Anticommuting sets for the XY model in a field on an infinite sawtooth chain

Each site has a spin ½ with Pauli matrices X, Y, Z, and a string is a product of these. H is the sum of h over all shifts of the site numbers by multiples of 2. Enclose the ground-state energy per cell, e₀, for
  (a) h = −2X₁X₂ − 2X₁X₃ − X₂X₃ − Y₁Y₂ − 4Y₁Y₃ − 4Y₂Y₃ − 3X₁ − 5X₂
  (b) h = −4X₁X₂ − 4X₁X₃ − 4X₂X₃ − 3Y₁Y₂ − 3Y₁Y₃ − 3Y₂Y₃ − 2X₁ − 2X₂
  (c) h = −3X₁X₂ − 3X₁X₃ − 2X₂X₃ − Y₁Y₂ − 2Y₁Y₃ − Y₂Y₃ − 4Z₁ − 4Z₂

Bounds are rounded outwards (lower ones down, upper ones up). Percentages come from the rounded numbers as printed.

(a) Giving each term its own lowest eigenvalue, e₀ ≥ −22. After averaging the state over shifts, a string and its shifts have the same mean. These terms anticommute:
  X₁X₂ with Y₁Y₃, Y₂Y₃
  X₁X₃ with Y₁Y₂, Y₂Y₃, Y₃Y₄, Y₃Y₅
  X₂X₃ with Y₁Y₂, Y₁Y₃, Y₃Y₄, Y₃Y₅
  Y₁Y₂ with X₁, X₂
  Y₁Y₃ with X₁, X₃X₄, X₃X₅, X₃
  Y₂Y₃ with X₂, X₃X₄, X₃X₅, X₃
A sum Σ aP of mutually anticommuting strings squares to Σ a², so it is at least −√(Σ a²). Splitting the terms into such groups,
  −3X₁ − 4Y₁Y₃ ≥ −√(9 + 16) = −5
  −5X₂ − 4Y₂Y₃ ≥ −√(25 + 16) = −√41
  −Y₁Y₂ − 2X₁X₃ ≥ −√(1 + 4) = −√5
  −2X₁X₂ − X₂X₃ ≥ −3 (term by term)
and e₀ ≥ −8 − √5 − √41 ≥ −16.6392.

Putting a = ⟨P⟩ gives Σ⟨P⟩² ≤ 1 on any such set. These inequalities can be added with weights, even where the sets overlap. The weighted sets
  3 × {Y₁Y₂, X₂}
  4 × {X₁X₂, Y₁Y₃}
  2 × {X₂X₃, Y₁Y₃}
  6 × {Y₁Y₃, X₁}
  4 × {X₁X₃, Y₂Y₃}
  8 × {Y₂Y₃, X₂}
add up to 4⟨X₁X₂⟩² + 4⟨X₁X₃⟩² + 2⟨X₂X₃⟩² + 3⟨Y₁Y₂⟩² + 12⟨Y₁Y₃⟩² + 12⟨Y₂Y₃⟩² + 6⟨X₁⟩² + 11⟨X₂⟩² ≤ 27. By Cauchy–Schwarz, with each squared coupling divided by its coefficient in that sum,
  ⟨h⟩² ≤ 27·(4/4 + 4/4 + 1/2 + 1/3 + 16/12 + 16/12 + 9/6 + 25/11) = 2754/11,
so e₀ ≥ −15.8229.

For an upper bound, take the state (unnormalized, with Z = 1 on ↑), repeated every two sites:
  3|↑↑⟩ + 4|↑↓⟩ + 4|↓↑⟩ + 3|↓↓⟩ on sites 2 and 3, with ⟨X₂⟩ = ⟨X₃⟩ = 24/25, ⟨Y₂⟩ = ⟨Y₃⟩ = 0, ⟨X₂X₃⟩ = 1, ⟨Y₂Y₃⟩ = 7/25
A term's mean is the product of its parts' means in the blocks. This gives ⟨h⟩ = −2·(24/25)·(24/25) − 2·(24/25)·(24/25) − 1 − 4·(7/25) − 3·(24/25) − 5·(24/25) = −13.4864.

Hence −15.8229 ≤ e₀ ≤ −13.4864, a gap of 17% of the trial energy's depth below the spectrum's mean (at 0). A ring of 12 sites gives −14.219 (uncertified).

(b) Term by term, e₀ ≥ −25. Grouping the terms,
  −4X₁X₂ − 3Y₁Y₃ ≥ −√(16 + 9) = −5
  −3Y₁Y₂ − 4X₂X₃ ≥ −√(9 + 16) = −5
  −4X₁X₃ − 3Y₂Y₃ ≥ −√(16 + 9) = −5
  −2X₁ − 2X₂ ≥ −4 (term by term)
and e₀ ≥ −19.

The weighted sets
  3 × {Y₁Y₂, X₁}
  3 × {Y₁Y₂, X₂}
  2 × {X₁X₃, Y₁Y₂}
  2 × {X₁X₂, Y₁Y₃}
  6 × {X₂X₃, Y₁Y₃}
  4 × {X₁X₂, Y₂Y₃}
  4 × {X₁X₃, Y₂Y₃}
add up to 6⟨X₁X₂⟩² + 6⟨X₁X₃⟩² + 6⟨X₂X₃⟩² + 8⟨Y₁Y₂⟩² + 8⟨Y₁Y₃⟩² + 8⟨Y₂Y₃⟩² + 3⟨X₁⟩² + 3⟨X₂⟩² ≤ 24. By Cauchy–Schwarz,
  ⟨h⟩² ≤ 24·(16/6 + 16/6 + 16/6 + 9/8 + 9/8 + 9/8 + 4/3 + 4/3) = 337,
so e₀ ≥ −√337 ≥ −18.3576.

For an upper bound, start from the state with X₁ = X₂ = 1, repeated every two sites. With c = cos θ and s = sin θ, U = exp(iθG/2) has U†PU = cP + i·sPG if P anticommutes with G. Apply U, with all its repeats, in turn for
  G = Y₂Z₃, c₁ = 40/41, s₁ = −9/41
  G = Z₁Y₂, c₂ = 40/41, s₂ = −9/41
Only products of the fixed strings have nonzero means in the starting state, so ⟨X₁X₂⟩ = c₁² = 1600/1681, ⟨X₁X₃⟩ = c₁²c₂² = 2560000/2825761, ⟨X₂X₃⟩ = c₂² = 1600/1681, ⟨Y₁Y₂⟩ = −c₁s₂ = 360/1681, ⟨Y₁Y₃⟩ = c₁s₁c₂s₂ = 129600/2825761, ⟨Y₂Y₃⟩ = −s₁c₂ = 360/1681, ⟨X₁⟩ = ⟨X₂⟩ = c₁c₂ = 1600/1681. This gives ⟨h⟩ = −4·(1600/1681) − 4·(2560000/2825761) − 4·(1600/1681) − 3·(360/1681) − 3·(129600/2825761) − 3·(360/1681) − 2·(1600/1681) − 2·(1600/1681) ≤ −16.4681.

Hence −18.3576 ≤ e₀ ≤ −16.4681, a gap of 11% of the trial energy's depth below the spectrum's mean (at 0). A ring of 12 sites gives −16.715.

(c) Term by term, e₀ ≥ −20. These terms anticommute:
  X₁X₂ with Y₁Y₃, Y₂Y₃, Z₁, Z₂
  X₁X₃ with Y₁Y₂, Y₂Y₃, Z₁, Y₃Y₄, Y₃Y₅, Z₃
  X₂X₃ with Y₁Y₂, Y₁Y₃, Z₂, Y₃Y₄, Y₃Y₅, Z₃
  Y₁Y₂ with Z₁, Z₂
  Y₁Y₃ with Z₁, X₃X₄, X₃X₅, Z₃
  Y₂Y₃ with Z₂, X₃X₄, X₃X₅, Z₃
Grouping the terms,
  −3X₁X₂ − 4Z₂ − Y₂Y₃ ≥ −√(9 + 16 + 1) = −√26
  −Y₁Y₂ − 2X₂X₃ ≥ −√(1 + 4) = −√5
  −4Z₃ − 2Y₁Y₃ − 3X₃X₅ ≥ −√(16 + 4 + 9) = −√29
and e₀ ≥ −√5 − √26 − √29 ≥ −12.7203.

The weighted sets
  2 × {X₂X₃, Y₁Y₂, Z₂}
  1 × {X₁X₂, Y₁Y₃, Z₁}
  2 × {X₁X₂, Y₂Y₃, Z₂}
  3 × {Y₁Y₃, X₃X₅, Z₃}
add up to 3⟨X₁X₂⟩² + 3⟨X₁X₃⟩² + 2⟨X₂X₃⟩² + 2⟨Y₁Y₂⟩² + 4⟨Y₁Y₃⟩² + 2⟨Y₂Y₃⟩² + 4⟨Z₁⟩² + 4⟨Z₂⟩² ≤ 8. By Cauchy–Schwarz,
  ⟨h⟩² ≤ 8·(9/3 + 9/3 + 4/2 + 1/2 + 4/4 + 1/2 + 16/4 + 16/4) = 144,
so e₀ ≥ −12.

For an upper bound, take the state, repeated every two sites:
  6|↑↑⟩ + 3|↑↓⟩ + 4|↓↑⟩ + 2|↓↓⟩ on sites 1 and 2, with ⟨X₁⟩ = 12/13, ⟨Y₁⟩ = ⟨Y₂⟩ = ⟨Y₁Y₂⟩ = 0, ⟨Z₁⟩ = 5/13, ⟨X₂⟩ = 4/5, ⟨Z₂⟩ = 3/5, ⟨X₁X₂⟩ = 48/65
This gives ⟨h⟩ = −3·(48/65) − 3·(12/13)·(12/13) − 2·(4/5)·(12/13) − 4·(5/13) − 4·(3/5) = −8608/845 ≤ −10.1869.

Hence −12 ≤ e₀ ≤ −10.1869, a gap of 18% of the trial energy's depth below the spectrum's mean (at 0). A ring of 12 sites gives −10.333.